Closed-form bounds for a benzenoid C₃₄H₂₀ hydrocarbon of eight rings in the Hubbard model

The molecule is C₃₄H₂₀, with the SMILES c1ccc2cc3cc4c(ccc5ccc6cc7c(ccc8ccccc87)cc6c54)cc3cc2c1. Its 34 carbons, numbered in that order, have one π orbital each, and the 41 bonds are 1–2–…–26, 27–28–29, 30–31–32–33–34, 1–34, 4–33, 6–31, 8–29, 9–30, 12–29, 15–28, 17–26, 18–27 and 21–26. The Hamiltonian is H = −t Σ hᵢⱼ + U Σ nᵢ↑nᵢ↓, where hᵢⱼ = Σσ (c†ᵢσ cⱼσ + h.c.) hops along a bond. Here t = 1 and U = 6, so energies are in units of t.

We bracket E₀, the lowest energy of this finite lattice model with 34 π electrons, from the bond graph and its spectrum. Working figures are rounded, while bounds come from interval arithmetic.

Bounds are rounded outwards (lower ones down, upper ones up), and working figures to the nearest. Gaps and percentages come from the printed bounds.

The graph is bipartite, with the 17 atoms 1, 3, 5, 7, 9, 11, 13, 15, 17, 19, 21, 23, 25, 27, 29, 31 and 33 on one sublattice and 17 on the other, so by Lieb's theorem the ground state has spin 0. Its adjacency matrix A has no zero eigenvalues, and the eigenvalues are ±x, where y = x² solves y¹⁷ − 41y¹⁶ + 758y¹⁵ − … − 1089 = 0. So x = 2.5706, 2.4415, 2.3051, 2.0591, 1.8461, 1.6529, 1.5059, 1.4624, 1.3724, 1.2656, 1.1653, 1.0952, 0.9014, 0.8190, 0.6836, 0.5015 and 0.2938. Dropping the repulsion gives E₀ ≥ −2Σx ≥ −47.883.

Langer and Mattis's bound splits H − 51 by spin, into two copies of Tσ + 1.5Σsᵢ(nᵢσ − ½), where Tσ is one spin's hopping and sᵢ = 2nᵢ,−σ − 1 = ±1 is conserved. With s the diagonal matrix of those signs, each is at least −½tr√(A² + 2.25 − 1.5(As + sA)). Changing sign on one sublattice reverses only the last term, so by concavity it can be dropped:
E₀ ≥ 51 − tr√(A² + 2.25) ≈ 51 − 2(2.9762 + 2.8655 + 2.7502 + 2.5475 + 2.3787 + 2.2321 + 2.1255 + 2.0949 + 2.0331 + 1.9626 + 1.8995 + 1.8573 + 1.7500 + 1.7090 + 1.6484 + 1.5816 + 1.5285) = −20.8812, and the certified bound is E₀ ≥ −20.882.

Counting closed walks avoids the eigenvalues. From tr A² = 82, Jensen's inequality gives E₀ ≥ 51 − 34√(41/17 + 2.25) ≥ −22.410. The graph has 41 bonds, 62 two-bond paths, 93 three-bond paths, 14 three-armed stars and eight 6-cycles, so tr A⁴ = 2×41 + 4×62 = 330 and tr A⁶ = 2×41 + 12×62 + 6×93 + 12×14 + 12×8 = 1648. The Gauss rule with these moments of y = x² has nodes at the roots of 1124y² − 7243y + 6559, 1.0899 and 5.3540, with weights 23.4602 and 10.5398. It can only overestimate √(y + 2.25), whose fourth derivative is negative, so E₀ ≥ −20.939, which recovers 96% of the 1.528 that Jensen lost.

For upper bounds, let the two spins fill the negative levels of −A with opposite staggered potentials ±Δ. At Δ = 2.6, with ω = √(x² + Δ²), each eigenvalue ±x contributes −x²/ω to the hopping energy and Δ/ω to the total staggered moment.

x | eigenvalues | ω | x²/ω | Δ/ω
2.5706 | 2 | 3.656 | 1.807 | 0.711
2.4415 | 2 | 3.567 | 1.671 | 0.729
2.3051 | 2 | 3.475 | 1.529 | 0.748
2.0591 | 2 | 3.317 | 1.278 | 0.784
1.8461 | 2 | 3.189 | 1.069 | 0.815
1.6529 | 2 | 3.081 | 0.887 | 0.844
1.5059 | 2 | 3.005 | 0.755 | 0.865
1.4624 | 2 | 2.983 | 0.717 | 0.872
1.3724 | 2 | 2.940 | 0.641 | 0.884
1.2656 | 2 | 2.892 | 0.554 | 0.899
1.1653 | 2 | 2.849 | 0.477 | 0.913
1.0952 | 2 | 2.821 | 0.425 | 0.922
0.9014 | 2 | 2.752 | 0.295 | 0.945
0.8190 | 2 | 2.726 | 0.246 | 0.954
0.6836 | 2 | 2.688 | 0.174 | 0.967
0.5015 | 2 | 2.648 | 0.095 | 0.982
0.2938 | 2 | 2.617 | 0.033 | 0.994

The hopping energy is −25.306, and the moment per atom is m = 0.8722. Each atom's double occupancy is (1 − mᵢ²)/4, and uneven moments only lower the total, so this spin-density wave's repulsion is at most 51(1 − m²) ≈ 12.203, and E₀ ≤ −13.103. A self-consistent unrestricted determinant reaches −13.130, with |n↑ − n↓| = 0.89 (1, 2, 3, 5, 7, 10, 11, 13, 14, 16, 19, 20, 22, 23, 24, 25, 27, 30, 32, 34), 0.85 (29) and 0.84 (4, 6, 8, 9, 12, 15, 17, 18, 21, 26, 28, 31, 33) on the atoms in brackets.

A product of singlets puts the six-electron ground state on the hexagons {1, 2, 3, 4, 33, 34}, {6, 7, 8, 9, 30, 31}, {12, 13, 14, 15, 28, 29} and {21, 22, 23, 24, 25, 26} (at most −2.6485 each) and the two-electron one on 10–11, 16–17, 18–27 and 19–20 (3 − √13 = −0.6056 each), and leaves one electron on each of atoms 5 and 32. The other 13 bonds average to zero, so E₀ ≤ −13.016.

With the unrestricted determinant, −20.882 ≤ E₀ ≤ −13.130, a gap of 59% of that state's binding energy from separate atoms. The ground state is also a trial state at any other U′, with energy E₀ + (U′ − 6)D, where D = Σ⟨nᵢ↑nᵢ↓⟩. Langer and Mattis's bound is −34.559 at U′ = 2 and −7.900 at U′ = 20, so (−7.900 + 13.130)/14 ≤ D ≤ (−13.130 + 34.559)/4. The mean double occupancy D/34 therefore lies between 0.010 and 0.158.